Handy–Bessis bounds for the asymmetric double well x⁴ + 5x³ − 6x

A particle on the whole line has H = p² + V, with V = x⁴ + 5x³ − 6x and ħ = 2m = 1. V has a local minimum of −43.8 at x ≈ −3.64; a local minimum of −2.39 at x ≈ 0.588; a local maximum of 2.73 at x ≈ −0.701. Bound the lowest level, E₀.

Bounds, including derived ones, are rounded outwards (lower ones down, upper ones up). Widths come from the printed numbers.

The lowest state has no node, so μₜ = ∫xᵗψ dx are the moments of a positive measure. For a test function h, (H − E)h = R with
  R = −h″ + (x⁴ + 5x³ − 6x − E)h.
At E = E₀, ∫Rψ dx = 0. Taking h = xᵗ gives
  μₜ₊₄ + 5μₜ₊₃ − 6μₜ₊₁ − Eμₜ − t(t − 1)μₜ₋₂ = 0
With μ₀ = 1, in terms of E, μ₁, μ₂ and μ₃,
  μ₄ = E + 6μ₁ − 5μ₃
  μ₅ = −5E − 30μ₁ + Eμ₁ + 6μ₂ + 25μ₃
  μ₆ = 2 + 25E + 150μ₁ − 5Eμ₁ − 30μ₂ + Eμ₂ − 119μ₃
  μ₇ = −10 − 119E − 708μ₁ + 25Eμ₁ + 150μ₂ − 5Eμ₂ + 565μ₃ + Eμ₃

Their Hankel matrix must be positive. For instance,
  μ₂μ₄ − μ₃² = Eμ₂ + 6μ₁μ₂ − 5μ₂μ₃ − μ₃² ≥ 0
  μ₄μ₆ − μ₅² = 2E + 12μ₁ + 5E²μ₁ + 30Eμ₂ + E²μ₂ − 10μ₃ + 6Eμ₃ + 30Eμ₁² − E²μ₁² + 180μ₁μ₂ − 6Eμ₁μ₂ + 36μ₁μ₃ − 25Eμ₁μ₃ − 36μ₂² − 150μ₂μ₃ − 5Eμ₂μ₃ − 30μ₃² ≥ 0
Where that fails, some h has R > 0, which the integral above forbids at E₀. At E = −42,
  h = x⁴ + 14x³ + 70x² + 147x + 111
  h″ = 12x² + 84x + 140
  R = x⁸ + 19x⁷ + 140x⁶ + 491x⁵ + 804x⁴ + 723x³ + 2046x² + 5424x + 4522
R is positive, with minimum 0.21 at x ≈ −3.65. As h > 0 too, the local energy E + R/h exceeds E, and E₀ > −42 (Barta).
At E = −41,
  h = x⁶ + 10x⁵ + 20x⁴ − 60x³ − 100x² + 570x + 1090
  h″ = 30x⁴ + 200x³ + 240x² − 360x − 200
  R = x¹⁰ + 15x⁹ + 70x⁸ + 34x⁷ − 419x⁶ + 360x⁵ + 5090x⁴ + 3390x³ − 7760x² + 17190x + 44890
R is positive, with minimum 2.1 at x ≈ −3.58. Also h > 0, so E₀ > −41.
At E = −35,
  h = x⁶ + 22x⁵ + 198x⁴ + 932.7x³ + 2427x² + 3315x + 1863.4
  h″ = 30x⁴ + 440x³ + 2376x² + 5596.2x + 4854
  R = x¹⁰ + 27x⁹ + 308x⁸ + 1916.7x⁷ + 6993.5x⁶ + 15032x⁵ + 19742.2x⁴ + 26959.5x³ + 62679x² + 99248.4x + 60365
R is positive, with minimum 0.14 at x ≈ −4.15. Here h changes sign at x ≈ −4.38 and −2.87. Kept only where h < 0, so that hR < 0, the test function is a trial state of energy below E, so E₀ < −35.
At E = −37,
  h = x⁸ + 20x⁷ + 160x⁶ + 640x⁵ + 1266x⁴ + 868x³ − 510x² − 218x + 875.6
  h″ = 56x⁶ + 840x⁵ + 4800x⁴ + 12800x³ + 15192x² + 5208x − 1020
  R = x¹² + 25x¹¹ + 260x¹⁰ + 1434x⁹ + 4383x⁸ + 6978x⁷ + 5854x⁶ + 12476x⁵ + 36619.6x⁴ + 26754x³ − 32754x² − 18527.6x + 33417.2
R is positive, with minimum 1.2 at x ≈ −3.99. Here h changes sign at x ≈ −4.30 and −2.69, so E₀ < −37.
The table has the best bounds found as more moments are used, each with an exactly checked h. Diagonalization guides the search for E. The interval's width is relative to the first excitation energy, E₁ − E₀ ≈ 9.49.

moments up to | matrix size | E₀ | width | seconds
x⁴ | 3 | ≥ −43.8 | — | 0.02
x⁶ | 4 | ≥ −43.8 | — | 0.02
x⁸ | 5 | ≥ −40.8 | — | 0.02
x¹⁰ | 6 | [−40.7, −36.4] | 0.45 | 0.03
x¹² | 7 | [−39.6, −37.3] | 0.24 | 0.03
x¹⁴ | 8 | [−39.21, −38.33] | 0.093 | 0.04
x¹⁶ | 9 | [−39.07, −38.69] | 0.040 | 0.05
x²⁰ | 11 | [−38.90, −38.818] | 0.0086 | 0.07
x²⁴ | 13 | [−38.852, −38.833] | 0.0020 | 0.1
x²⁸ | 15 | [−38.8465, −38.8425] | 4.2×10⁻⁴ | 0.1
x³² | 17 | [−38.8456, −38.84472] | 9.3×10⁻⁵ | 0.2
x⁴⁰ | 21 | [−38.845003, −38.844968] | 3.7×10⁻⁶ | 0.4

Any positive factor may multiply both the measure and the test function, which changes the recursion. With moments up to x¹⁴, and factors scaled to the diagonalized state's size:

factor | E₀ | width
exp(−0.008x²) | [−39.19, −38.3] | 0.094
exp(−0.02x²) | [−39.16, −38.2] | 0.10
exp(−0.05x²) | [−39.09, −38.2] | 0.094

None of these factors narrows the interval.

Let E* be the lowest level for V = x⁴ + 5x³ − 3x. With test functions h,
  R = −h″ + (x⁴ + 5x³ − 3x − E)h
  μₜ₊₄ + 5μₜ₊₃ − 3μₜ₊₁ − Eμₜ − t(t − 1)μₜ₋₂ = 0
  μ₄ = E + 3μ₁ − 5μ₃
  μ₅ = −5E − 15μ₁ + Eμ₁ + 3μ₂ + 25μ₃
  μ₆ = 2 + 25E + 75μ₁ − 5Eμ₁ − 15μ₂ + Eμ₂ − 122μ₃
At E = −52,
  h = x⁴ + 15x³ + 83x² + 200.9x + 180.4
  h″ = 12x² + 90x + 166
  R = x⁸ + 20x⁷ + 158x⁶ + 612.9x⁵ + 1191.9x⁴ + 1433x³ + 3701.3x² + 9815.6x + 9214.8
R is positive, with minimum 0.028 at x ≈ −3.64. Also h > 0, so E* > −52.
At E = −46,
  h = x⁶ + 22x⁵ + 198x⁴ + 932.4x³ + 2423.6x² + 3302.5x + 1848.5
  h″ = 30x⁴ + 440x³ + 2376x² + 5594.4x + 4847.2
  R = x¹⁰ + 27x⁹ + 308x⁸ + 1919.4x⁷ + 7065.6x⁶ + 15838.5x⁵ + 24641.8x⁴ + 44422.1x³ + 99202.1x² + 140775.1x + 80183.8
R is positive, with minimum 0.48 at x ≈ −3.14. Here h changes sign at x ≈ −4.44 and −2.89, so E* < −46.
Moments up to x⁴⁰ put E* in [−49.669241, −49.669214], and E* − E₀ in [−10.824273, −10.824211].